Eight spin-½ electrons on Haldane's sphere at 2l = 7 with V₀ and V₁ repulsion, total spin 3

N = 8 spin-½ electrons share the 8 orbitals of one Landau level on a sphere, a finite shell with l = 7/2. That is the value 2l = N − 1 of the ferromagnetic ν = 1 state. With n_m the number of pairs of angular momentum 2l − m (spin triplets for odd m, singlets otherwise), and Haldane's pseudopotentials V_m as coefficients,
H = n₀ + n₁.
Bound the lowest energy E with total spin S = 3.

After allowing for any numerical error, bounds are rounded outwards (lower ones down, upper ones up), and the certificate's constant down. Gaps come from the printed numbers.

The 8 numbers n_m ≥ 0 sum to 28, of which S(S + 1)/2 + 3N(N − 2)/8 = 24 are triplets. Spread evenly over the pair states they give 12.810, the mean energy of all 63 states with S = S_z = 3. The best S = 3 vector in 8 occupation states (9 ms) gives E ≤ 11.834. Gaps to the upper bound are given as shares of the 0.976 gained below that mean.

Minimizing ⟨H⟩ over mean n_m, under conditions that every state obeys, bounds E from below. The rank-k density multipole has the square G_k = 8 + 2 Σ R_k(m) n_m ≥ 0, where the 6j symbol in R_k(m) = 8(−1)^m{7/2 7/2 7−m; 7/2 7/2 k} makes it a polynomial in x = (7 − m)(8 − m)/31.5 − 1: R₁ = x, R₂ = (63 x² + 2 x − 21)/40. The spin density gives G′_k = 24 + 2 (Σ_triplet − 3 Σ_singlet) R_k n_m ≥ 0.
With G₁ alone, the minimum 6.363 has n₀ = 4, n₁ = 26/11 and n₃ = 238/11, where R₁ ≈ 0.778, 0.333, −0.365 and G₁ = 0.
With G₁ and G₂ alone, the minimum 7.818 has n₀ = 4, n₁ = 42/11, n₃ ≈ 18.58 and n₇ = 1.6, where R₂ ≈ 0.467, −0.333, −0.333, 1.000 and G₁ = G₂ = 0.
With G₁, …, G₅ alone, the minimum 9.278 has n₀ = 107/39, n₁ = 647/99, n₂ = 49/39, n₃ = 437/33 and n₅ = 38/9, where R₅ ≈ 0.016, −0.124, 0.363, −0.446, 0.524 and G₁ = G₂ = G₅ = 0.
With G₁, …, G₆ alone, the minimum 10.031 has n₀ ≈ 1.83, n₁ ≈ 8.21, n₂ ≈ 2.17, n₃ ≈ 11.04, n₅ ≈ 3.85 and n₇ ≈ 0.902, where R₆ ≈ 0.002, −0.026, 0.124, −0.333, −0.333, 1.000 and G₁ = G₂ = G₅ = G₆ = 0.
Each row gives the bound, and the multipole that its minimum violates most (relative to its constant term), both from unrounded n_m.
conditions | E ≥ | gap | worst multipole | time
G_k, k ≤ 1 | 6.363 | 561% | G₅ = −12 | <1 ms
G_k, k ≤ 2 | 7.818 | 411% | G₅ = −13 | <1 ms
G_k, k ≤ 3 | 7.818 | 411% | G₅ = −13 | <1 ms
G_k, k ≤ 4 | 7.818 | 411% | G₅ = −13 | <1 ms
G_k, k ≤ 5 | 9.278 | 262% | G₆ = −3.7 | 1 ms
G_k, k ≤ 6 | 10.031 | 185% | all ≥ 0 | 1 ms
all G_k, G′_k | 10.031 | 185% | all ≥ 0 | 3 ms

A rounded certificate for the full linear program subtracts
0.5543 G₁ + 0.1218 G₂ + 0.1536 G₅ + 0.206 G₆ + 0.7421 (triplets − 24)
from H, leaving the constant 9.52480 and pair energies ≥ 0.01807. So E ≥ 28·0.01807 + 9.52480 ≥ 10.030. The best trial state's excess of 1.804 over that sits, by unrounded values, in G₆ (30%), G₅ (26%), n₄ (21%), G₁ (12%), G₂ (7%) and n₆ (4%). The unrounded certificate, which isn't printed, proves the stronger 10.031.

For cubic O, O†O + OO† has no three-body part, so it constrains the n_m too. Its positivity for O = a†a†a† (T1: 16 blocks up to 3×3, 30 ms) gives 10.684 (gap 118%). Adding O = a†a†a (T2: 21 blocks up to 8×8, 60 ms) gives 10.923 (gap 93%). In all, 10.923 ≤ E ≤ 11.834, with the lower bound from the run with T2, whose own certificate isn't printed.

The mean n_m at each optimum, and the structure factor from all the unrounded n_m (uncertified):
m | x | spread evenly | linear program | + T1, T2 | best trial
0 | 0.78 | 1.67 | 1.83 | 1.62 | 1.00
1 | 0.33 | 11.14 | 8.21 | 9.31 | 10.83
2 | −0.05 | 1.22 | 2.17 | 1.47 | 2.10
3 | −0.37 | 7.71 | 11.04 | 9.78 | 7.50
4 | −0.62 | 0.78 | 0 | 0.76 | 0.83
5 | −0.81 | 4.29 | 3.85 | 4.25 | 4.67
6 | −0.94 | 0.33 | 0 | 0.15 | 0.07
7 | −1.00 | 0.86 | 0.90 | 0.66 | 1.00
G_k/8 for k = 1, …, 7, linear program: 0, 0, 0.97, 0.80, 0, 0, 0.13.
+ T1, T2: 0.00, 0.11, 0.79, 0.43, 0.15, 0.07, 0.24.
Best trial: 0.05, 0.13, 0.24, 0.33, 0.38, 0.33, 0.13.

The same conditions, spin by spin:
S | E ≥ | E ≤
0 | 7.807 | 8.248
1 | 8.327 | 8.825
2 | 9.365 | 10.512
3 | 10.923 | 11.834
4 | 13.000 | 13.001
So the ground state has S = 0. A Zeeman term −B S_z forces S = 4 when B > 2.078, and can't when 0 ≤ B < 1.391.